Is there a bond in the 5gδ state of an electron and the charges 1 and 0.8?

An electron in ℝ³ has H = −½Δ − 1/r_A − 0.8/r_B in atomic units, with A and B fixed R apart. In ξ = (r_A+r_B)/R and η = (r_B−r_A)/R, the level that becomes 5g in the united atom, 5gδ, has axial angular momentum m = 2, no node in ξ and 2 nodes in η. With its energy E(R), does W = E + 0.8/R have a well, or dip under its limit at infinite R?

Bounds are rounded outwards (lower ones down, upper ones up), with the well's depth rounded down and distances after "good to" up. The percentage comes from the printed numbers.

3dδ, 4fδ and 5gδ never cross, so at large R they end at −1/18 (n = 3 on A), −8/225 (n = 3 on B) and −1/32 (n = 4 on A), 5gδ with parabolic numbers n₁ = 0, n₂ = 1. There W ≈ −1/32 − 24/(5R²) + 288/(5R³) (uncertified), which attracts at long range through the n = 4 state's dipole in the field of charge 0.8.

With E = −2p²/R², 2r_Ar_B(H−E) is the sum of X = −∂(ξ²−1)∂ + 4/(ξ²−1) + p²(ξ²−1) − 1.8Rξ on ξ > 1 and Y = −∂(1−η²)∂ + 4/(1−η²) + p²(1−η²) − 0.2Rη on |η| < 1. X's lowest eigenvalue α and Y's third β grow with p and cancel at the level, so 5gδ lies above a trial energy exactly when α + β > 0 there. On Laguerre and Legendre series, X and Y are diagonal plus a sum of squares. Dropping the squares beyond a cut gives exact floors under α and β, and zeroing the coefficients beyond it gives ceilings.
An uncertified scan of the curve suggests three distances, and their energies the trial value W = −0.0339, where p² = 0.4R + 0.01695R²:
R = 30, p² ≈ 27.255: α ≥ −36.61 and β ≥ 36.78, so α + β ≥ 0.17.
R = 40, p² ≈ 43.120: α ≤ −47.44 and β ≤ 47.21, so α + β ≤ −0.23.
R = 50, p² ≈ 62.375: α ≥ −58.1 and β ≥ 59.1, so α + β ≥ 1.
So W is under −0.0339 at 40 but above it at 30 and 50, and has a minimum between. Shorter cuts at N Laguerre and L Legendre terms show how many that takes:
N | L | W(30) ≥ | W(40) ≤ | W(50) ≥ | well? | time
2 | 4 | −0.04164 | −0.03086 | −0.08452 | undecided | 4 ms
2 | 6 | −0.03692 | −0.03364 | −0.04051 | undecided | 4 ms
2 | 8 | −0.03415 | −0.03405 | −0.03511 | undecided | 4 ms
2 | 10 | −0.03412 | −0.03406 | −0.03344 | undecided | 5 ms
3 | 10 | −0.03366 | −0.03411 | −0.03317 | yes | 5 ms

Closer triples narrow it. W(36) is at least 4.7×10⁻⁵ under W(34) and 6.7×10⁻⁵ under W(38). W(35.8) is at least 5.3×10⁻⁸ under W(35.6) and 1.1×10⁻⁶ under W(36). W(35.71) is at least 1.0×10⁻⁹ under W(35.7) and 1.9×10⁻⁹ under W(35.72). So a minimum lies within 0.01 of 35.71, where W ≤ −0.03432.

Here are more enclosures along 5gδ. The kinetic energy T, and W's slope, which the virial theorem gives as −(W+T)/R from unrounded values, are uncertified.
R | E | W + 1/32 | T | slope
21 | [−0.06516, −0.06515] | [0.00418, 0.00420] | 0.0565 | −0.0014
29 | [−0.06093, −0.06092] | [−0.00210, −0.00208] | 0.0433 | −0.00035
36 | [−0.05655, −0.05654] | [−0.00308, −0.00306] | 0.0340 | 8.6×10⁻⁶
45 | [−0.05139, −0.05138] | [−0.00237, −0.00235] | 0.0289 | 0.00010
57 | [−0.04668, −0.04667] | [−0.00140, −0.00138] | 0.0295 | 5.5×10⁻⁵
89 | [−0.04080, −0.04079] | [−0.00057, −0.00055] | 0.0307 | 1.2×10⁻⁵
120 | [−0.03823, −0.03822] | [−0.00032, −0.00030] | 0.0310 | 5.0×10⁻⁶

To cover the gaps between these points, note that the product RE falls as R grows, with slope −T. So a floor under E at R keeps W ≥ −0.037 inwards as far as (RE + 0.8)/(−0.037):
E(120) ≥ −0.0383 gives RW ≥ −3.796, good to 103.
E(103) ≥ −0.0395 gives RW ≥ −3.2685, good to 89.
E(89) ≥ −0.0408 gives RW ≥ −2.8312, good to 77.
E(77) ≥ −0.0424 gives RW ≥ −2.4648, good to 67.
E(67) ≥ −0.0442 gives RW ≥ −2.1614, good to 58.5.
E(58.5) ≥ −0.0463 gives RW ≥ −1.90855, good to 51.6.
E(51.6) ≥ −0.0485 gives RW ≥ −1.7026, good to 46.1.
E(46.1) ≥ −0.0509 gives RW ≥ −1.54649, good to 41.8.
E(41.8) ≥ −0.0531 gives RW ≥ −1.41958, good to 38.4.
E(38.4) ≥ −0.0551 gives RW ≥ −1.31584, good to 35.6.
In all, 18 steps reach 0, the shortest 2.4 long at R = 33.1. W ≥ −0.0348 takes 43 steps (0.2 s). W ≥ −0.0344 takes 103 steps (0.5 s).

So the least W for R ≤ 120 is in [−0.0344, −0.03432], a gap of 2.6% of the depth 0.00307 that comes next. 5gδ is bound by at least 0.00307 hartree (0.083 eV) against −1/32. Multiplying both charges by t, at R/t, multiplies E by t² and the repulsion by t³, so it stays bound for t < 1 + 0.00307×35.71/0.8, which is at least 1.13.